Weighted cluster bounds for the pair-hopping model on a chain with triangles, pentagons and four sites per cell at n = 7/4

Spin-½ electrons move on an infinite one-dimensional lattice with sites A, B, C and D in each cell. Each cell's bonds, with the far end's cell offset in brackets, are of four types:
  α: A–B, A–B(1)
  β: A–D, A–C(1)
  γ: B–C, B–D
  δ: C–D(1)
Coordination numbers are 4 for A and B, and 3 for C and D.

  H = Σ_bonds [−t T_ij − W P_ij] + Σ_sites U d_i,

with T_ij = Σ_σ (c†_iσ c_jσ + h.c.), n_i = n_i↑ + n_i↓, d_i = n_i↑ n_i↓ and P_ij = c†_i↑ c†_i↓ c_j↓ c_j↑ + h.c. Here t = 1, W = −2 and U = 4. There are n = 7/4 electrons per site, or 7 per cell, and e is the ground-state energy per site. How well do clusters of 2 to 7 sites bound e from below?

Bounds are rounded outwards (lower ones down, upper ones up), and levels are rounded down unless marked “about”; a tiny safety margin can shift even round values. Unless stated otherwise, gaps and percentages come from the printed numbers.

Single bonds. Sharing each site's terms equally among its bonds writes H − μ Σ n_i, with μ = 7.5, as a sum of two-site operators h.
  α, 2 per cell (1 = A, 2 = B): h = −T_12 + 2 P_12 + (d_1 + d_2) − 1.875(n_1 + n_2). With N = 0 to 4 electrons the lowest levels are 0, −2.875, −4.75, −5.625 and −5.5.
  β, 2 per cell (1 = A, 2 = D): h = −T_12 + 2 P_12 + d_1 + (4/3) d_2 − 1.875 n_1 − 2.5 n_2. The levels are 0, −2.1875 − 0.0625√281 ≥ −3.2352, −5.4977, −259/48 − (1/48)√2353 ≥ −6.4065 and −77/12.
  γ, 2 per cell (1 = B, 2 = C): the same h as β.
  δ, 1 per cell (1 = C, 2 = D): h = −T_12 + 2 P_12 + (4/3)(d_1 + d_2) − 2.5(n_1 + n_2). The levels are 0, −3.5, −10/3 − (1/3)√61 ≥ −5.9368, −43/6 and −22/3.
A cell has ⟨Σ n_i⟩ = 7, so e ≥ [2 × (−5.625) + 2 × (−6.4167) + 2 × (−6.4167) − 7.3334 + 7.5 × 7]/4 ≥ 2.0624.

Upper bounds come from trial states. Uncorrelated sites, filled at random so as to minimize just the on-site terms, have energy 3. A Hartree–Fock state (local spins up to 0.15, a net spin of 0.12 per site) gives e ≤ 2.500001. A matrix-product state of bond dimension 4 gives e ≤ 2.500001, with Sᶻ = 1/2 per cell. A gap is the distance from a lower bound to 2.500001, relative to the energy 3 − 2.500001 = 0.499999 gained over the uncorrelated sites.

Anderson's clusters. Averaging a ground state over the lattice's symmetries keeps its energy and gives equivalent terms equal means. The equivalent sites are C ~ D. So if a cluster operator h has the same total coefficient, for each type of term, as one cell of H − μ Σ n_i, then 4e − 7μ = ⟨h⟩, which is at least the lowest level λ of h over all sectors of particle number and Sᶻ. Each bound has its own best μ, and a cluster's means refer to a mixture of the lowest states of h with the right density. Several clusters (I, II, …) may share h, and then their λ add. In equal sharing, each of them counts once for every symmetric copy that it has per cell. The table gives the lower bound on e when each total is shared equally, and when the shares are optimized. Sites are named by position, so B1 is site B of cell 1.
row | sites | shape | bonds | largest sector | equal weights | optimized | gap | seconds
(a) | A0 B0 D0; B0 C0 D1 | triangle; path | 1α 1β 1γ; 1γ 1δ | 9 | 2.293328 | 2.499999 | 0.00040% | <0.1
(b) | A0 B1 C1 D2 | triangle, one dangling site | 1α 1β 1γ 1δ | 36 | 2.425732 | 2.499999 | 0.00040% | <0.1
(c) | A0 B0 C0 D0 D1 | triangle, two dangling sites | 1α 1β 2γ 1δ | 100 | 2.328124 | 2.499999 | 0.00040% | 0.1
(d) | A0 B1 C1 D1 D2 | triangle, two dangling sites | 1α 1β 2γ 1δ | 100 | 2.296976 | 2.499999 | 0.00040% | 0.1
(e) | A0 B0 C0 D0 B1 D1 | triangle, 5-ring | 2α 1β 3γ 1δ | 400 | 2.312933 | 2.499999 | 0.00040% | 0.3
(f) | A0 C0 A1 B1 C1 D1 | two triangles, one dangling site | 2α 2β 2γ 1δ | 400 | 2.448885 | 2.499999 | 0.00040% | 0.3
(g) | A0 B0 C0 D0 B1 C1 D1 | two triangles, 5-ring | 2α 2β 4γ 1δ | 1225 | 2.386897 | 2.499999 | 0.00040% | 0.8
(h) | A0 C0 A1 B1 C1 D1 D2 | two triangles, two dangling sites | 2α 2β 2γ 2δ | 1225 | 2.432144 | 2.499999 | 0.00040% | 0.7
With equal weights (c), (d), (e), (g) and (h) each lose to some smaller cluster. Optimized, (a) with 3 sites beats every equal-weight row. Once optimized, all rows tie.

Number the sites as listed, from 1. Row (a) has bonds α 12, β 13, γ 23 in I and γ 12, δ 23 in II. In its certificate, at μ = 6, h is the sum over rows of the coefficient times the average of the operators.
operators | equal share | mean at equal shares (uncertified) | optimized coefficient, rounded
T_ij on γ bonds, total −2:
  I: T_23 | 1/2 | −0.46 | −2
  II: T_12 | 1/2 | 0.30 | 0
d_i on B, total 4:
  I: d_2 | 1/2 | 0.64 | 4
  II: d_1 | 1/2 | 0.87 | 0
d_i on C and D, total 8:
  I: d_3 | 1/3 | 0.85 | 4
  II: d_2 | 1/3 | 0.83 | 2
  II: d_3 | 1/3 | 0.93 | 2
P_ij on γ bonds, total 4:
  I: P_23 | 1/2 | 0.00 | 4
  II: P_12 | 1/2 | 0.00 | 0
n_i on B, total −6:
  I: n_2 | 1/2 | 1.64 | −6
  II: n_1 | 1/2 | 1.87 | 0
n_i on C and D, total −12:
  I: n_3 | 1/3 | 1.85 | −6
  II: n_2 | 1/3 | 1.83 | −3
  II: n_3 | 1/3 | 1.93 | −3
The terms that leave no choice add −2 T_12 − 2 T_13 + 4 d_1 + 4 P_12 + 4 P_13 − 6 n_1 on I; −T_23 + 2 P_23 on II.
With 0, 1, 2, … electrons the lowest levels are about 0.00, −10.00, −17.80, −21.21, −24.000, −24.000, −24.000 on I; 0.00, −4.00, −6.83, −8.000, −8.000, −8.000, −8.000 on II. The proved minima give e ≥ [−24.000001 − 8.000001 + 6 × 7]/4 ≥ 2.499999. Equal weights let ⟨T_12⟩ in II exceed ⟨T_23⟩ in I by 0.76, and the optimum brings both to about 0.23.

Reweighting (a) gains 0.206671, or 99.999% of its gap at equal weights. By the unrounded bounds of separate runs, reweighting only d_i gives 18% of that gain, only n_i gives 18%, only T_ij gives 2% and only P_ij gives under 1%. Reweighting all but d_i gives 80%, all but n_i gives 62%, all but T_ij gives 18% and all but P_ij gives 83%.

Result: 2.499999 ≤ e ≤ 2.500001, so the bounds meet to within a few units of the last digit. The lower bound comes from row (a), as worked above.